Certified correlations of the spin-½ XX two-leg ladder with a field along x

Each cell n ∈ ℤ has spins aₙ and bₙ of length ½ (ħ = 1), and

H = Σₙ [aˣₙaˣₙ₊₁ + aʸₙaʸₙ₊₁ + bˣₙbˣₙ₊₁ + bʸₙbʸₙ₊₁ + 0.5 (aˣₙbˣₙ + aʸₙbʸₙ) − 0.25 (aˣₙ + bˣₙ)].

Bound the mean of O = aᶻₙbᶻₙ, averaged over n, in every ground state, and then other correlations.

Bounds are rounded outwards (lower ones down, upper ones up). Widths come from the printed bounds.

The spectrum of O runs from −0.25 to 0.25. A matrix-product state of bond dimension χ = 48 has energy at most U = −0.7385 per cell. A ground state of H is a trial state for H + tΣₙO, so if that operator's energy is at least L(t), then t⟨O⟩ ≥ L(t) − U.

For t = 2, that operator is the sum of the translates of

K = 0.42 (aˣ₁aˣ₂ + aʸ₁aʸ₂) + 0.58 (aˣ₂aˣ₃ + aʸ₂aʸ₃) + bˣ₁bˣ₂ + bʸ₁bʸ₂ + 0.11 (aˣ₁bˣ₁ + aʸ₁bʸ₁) + 0.39 (aˣ₂bˣ₂ + aʸ₂bʸ₂) − 0.07 aˣ₁ − 0.16 aˣ₂ − 0.02 aˣ₃ − 0.11 bˣ₁ − 0.14 bˣ₂ + 0.69 aᶻ₁bᶻ₁ + 1.31 aᶻ₂bᶻ₂.

The lowest of the 32 levels of K is −1.0578. So ⟨O⟩ ≥ (−1.058 + 0.7385)/2 ≥ −0.160.

For t = −2, take

K = 0.44 (aˣ₁aˣ₂ + aʸ₁aʸ₂) + 0.56 (aˣ₂aˣ₃ + aʸ₂aʸ₃) + bˣ₁bˣ₂ + bʸ₁bʸ₂ + 0.14 (aˣ₁bˣ₁ + aʸ₁bʸ₁) + 0.36 (aˣ₂bˣ₂ + aʸ₂bʸ₂) − 0.06 aˣ₁ − 0.15 aˣ₂ − 0.04 aˣ₃ − 0.12 bˣ₁ − 0.13 bˣ₂ − 0.7 aᶻ₁bᶻ₁ − 1.3 aᶻ₂bᶻ₂.

The lowest of the 32 levels of K is −0.9888. So ⟨O⟩ ≤ (−0.989 + 0.7385)/(−2) ≤ 0.126.

Averaged over translations, any state's density matrix on the consecutive sites a₁, b₁, a₂, b₂, a₃, b₃, a₄ (written a₁…a₄) has equal marginals on its first and last five spins. Minimizing the energy over all such matrices, at round values of t picked with hindsight from the optimization below, gives:

t | L(t) | ⟨O⟩
−2 | −0.862 | ≤ 0.062
−1 | −0.782 | ≤ 0.044
−0.5 | −0.770 | ≤ 0.063
0.5 | −0.800 | ≥ −0.123
1 | −0.843 | ≥ −0.105
2 | −0.978 | ≥ −0.120

With t optimized for each side, and shown rounded, the interval closes as follows. Each row rests on separate certificates, which are not printed. Widths are fractions of the operator's spectral range.

best cluster tried of each length, by L(0) | L(0) | best t (lower, upper) | ⟨O⟩ | width | time
a₁…b₂ | −1.031 | 4.08, −3.8 | −0.195 to 0.171 | 73% | 0.03 s
a₁…a₃ | −0.891 | 2.088, −2.33 | −0.142 to 0.114 | 51% | 0.04 s
a₁…b₃ | −0.792 | 1.32, −0.98 | −0.127 to 0.048 | 35% | 0.1 s
a₁…a₄ | −0.776 | 1.01, −1.007 | −0.104 to 0.043 | 29% | 0.5 s

Without any U, a₁…a₄ allows −0.25 to 0.25; with U = −0.62499 (χ = 1), −0.176 to 0.119; with U = −0.68 (χ = 2), −0.148 to 0.088; with U = −0.7286 (χ = 4), −0.113 to 0.053.

The same method bounds other means. The last two columns, from the density matrix that gives L(0) and from the trial state, are uncertified.

operator | spectral range | proved on a₁…a₄ | width | at L(0) | trial state
aˣₙaˣₙ₊₁ + aʸₙaʸₙ₊₁ | 1 | −0.352 to −0.264 | 8.8% | −0.329 | −0.301
aˣₙbˣₙ + aʸₙbʸₙ | 1 | −0.334 to −0.064 | 27% | −0.227 | −0.243
aˣₙ | 1 | −0.057 to 0.105 | 16% | 0.010 | 0.028
aˣₙbˣₙ | 0.5 | −0.211 to 0.020 | 46% | −0.108 | −0.079
aᶻₙbᶻₙ | 0.5 | −0.104 to 0.043 | 29% | −0.030 | −0.031
aʸₙbʸₙ | 0.5 | −0.217 to 0.013 | 46% | −0.118 | −0.164
bˣₙaˣₙ₊₁ | 0.5 | −0.027 to 0.207 | 47% | 0.100 | 0.066
bᶻₙaᶻₙ₊₁ | 0.5 | −0.073 to 0.059 | 26% | −0.007 | −0.005
bʸₙaʸₙ₊₁ | 0.5 | −0.019 to 0.214 | 47% | 0.110 | 0.157

These averages over n have consequences. The spins aₙ and aₙ₊₁ are entangled for at least some n, as −0.264 < −0.25, the limit for separable states. The signs of ⟨aˣₙ⟩, ⟨aˣₙbˣₙ⟩, ⟨aᶻₙbᶻₙ⟩, ⟨aʸₙbʸₙ⟩, ⟨bˣₙaˣₙ₊₁⟩, ⟨bᶻₙaᶻₙ₊₁⟩ and ⟨bʸₙaʸₙ₊₁⟩ stay open.